Electron capture from Li²⁺ (n = 4) into N⁶⁺ (n = 8)

An electron in ℝ³ has H = −½Δ − 7/r_A − 3/r_B in atomic units, with A and B fixed R apart. In ξ = (r_A+r_B)/R and η = (r_B−r_A)/R, the level 10mπ of NLi⁹⁺ has axial angular momentum m = 1, no node in ξ and 8 nodes in η, and 11nπ has one more in η (the names are those of the united atom). How close do their energies E come for 30 ≤ R ≤ 45?

Bounds are rounded outwards (lower ones down, upper ones up). Percentages and the tables' bounds on the gap come from the printed numbers.

A's n = 8 parabolic state with n₁ = 0, n₂ = 6 has E ≈ −49/128 − 3/R − 216/(7R²) − 299.8/R³, and B's n = 4 state with n₂ = 2 has E ≈ −9/32 − 7/R − 28/R² − 56/R³. To order 1/R these uncertified curves meet at 4/(13/128) = 39.4, and with all their terms at 36.9. Their combinations have 6 + 2 = 8 or 9 nodes in η.

With E = −2p²/R², 2r_Ar_B(H−E) is the sum of X = −∂(ξ²−1)∂ + 1/(ξ²−1) + p²(ξ²−1) − 10Rξ on ξ > 1 and Y = −∂(1−η²)∂ + 1/(1−η²) + p²(1−η²) − 4Rη on |η| < 1. Both levels use X's lowest eigenvalue α, with Y's ninth or tenth β. Those never coincide, so 10mπ and 11nπ can't cross. As α + β grows with p and vanishes at a level, the level is above a trial energy exactly when α + β > 0 there. On Laguerre and Legendre series, X and Y are diagonal plus a sum of squares. Dropping the squares beyond a cut gives exact floors under α and β, and zeroing the coefficients beyond it gives ceilings.
At R = 36.35 and p = 18.15, 10mπ has α ≤ −311.4 and β ≤ 310.9, so α + β ≤ −0.5, and 11nπ has α ≥ −311.41 and β ≥ 311.53, so α + β ≥ 0.12. In Y, 329.4(1−η²) − 145.4η crests at η = −0.22 with the value 345.4, 34.5 above 10mπ's β ≈ 310.9, so the electron has to tunnel from B to A.

At 36.35, cuts at N Laguerre and L Legendre terms give:
N | L | 10mπ | 11nπ | apart by at least | time
2 | 17 | [−0.789, −0.498] | [−0.708, −0.462] | overlap | 20 ms
2 | 19 | [−0.636, −0.498] | [−0.524, −0.481] | overlap | 20 ms
3 | 21 | [−0.518, −0.498] | [−0.499, −0.494] | overlap | 20 ms
3 | 24 | [−0.5007, −0.4995] | [−0.4988, −0.4982] | 0.0007 | 20 ms
3 | 27 | [−0.49982, −0.49968] | [−0.49847, −0.49831] | 0.00121 | 20 ms
4 | 27 | [−0.49971, −0.49969] | [−0.49833, −0.49832] | 0.00136 | 20 ms

From 30 to 45 the two trade places. The last column has each one's probability (uncertified) of being on B's side of the crest in Y's potential.
R | 10mπ | 11nπ | gap ≤ | on B
30 | [−0.557, −0.556] | [−0.537, −0.536] | 0.021 | 0.83, 0.20
35 | [−0.5091, −0.5090] | [−0.5055, −0.5054] | 0.0037 | 0.87, 0.13
36 | [−0.5019, −0.5018] | [−0.5003, −0.5002] | 0.0017 | 0.63, 0.37
36.35 | [−0.499694, −0.499693] | [−0.498324, −0.498323] | 0.00138 | 0.37, 0.63
36.8 | [−0.4973, −0.4972] | [−0.4956, −0.4955] | 0.0018 | 0.11, 0.89
38 | [−0.4920, −0.4919] | [−0.4880, −0.4879] | 0.0041 | 0.01, 0.99
45 | [−0.470, −0.469] | [−0.453, −0.452] | 0.018 | <0.01, >0.99

A table says nothing between its rows, but the product RE falls as R grows, by the virial theorem. So on a stretch [x, y] the gap is at least (y × 11nπ's floor at y − x × 10mπ's ceiling at x)/y. For instance,
on [43.4, 45], (43.4×0.473 − 45×0.453)/45 ≥ 0.00318;
on [42.1, 43.4], (42.1×0.477 − 43.4×0.46)/43.4 ≥ 0.00271;
on [41.1, 42.1], (41.1×0.48 − 42.1×0.466)/42.1 ≥ 0.00259;
on [36.4, 36.458], (36.4×0.4994 − 36.458×0.49769)/36.458 ≥ 0.000915;
on [36.343, 36.4], (36.343×0.49973 − 36.4×0.49804)/36.4 ≥ 0.000907;
on [36.286, 36.343], (36.286×0.50007 − 36.343×0.49837)/36.343 ≥ 0.000915;
on [30.9, 32.11], (30.9×0.546 − 32.11×0.523)/32.11 ≥ 0.00242;
on [30, 30.9], (30×0.556 − 30.9×0.531)/30.9 ≥ 0.00880.
41 stretches prove a gap of at least 0.000800, 79 stretches (3.6 s) prove 0.00125, and 173 stretches (7.0 s) prove 0.00135. So the least gap is in [0.00135, 0.00138], which fixes it to 2.2%; its top end is 0.49% of Li²⁺'s n = 4 binding energy.

The slopes of the two series differ by 4/R² − 5.71/R³ − 731/R⁴ = 0.00248 at R = 36.4. With that, Landau–Zener theory (no bound) gives even odds of capture in one passage at the radial speed π(0.00138)²/(2 ln 2 × 0.00248) = 0.0017.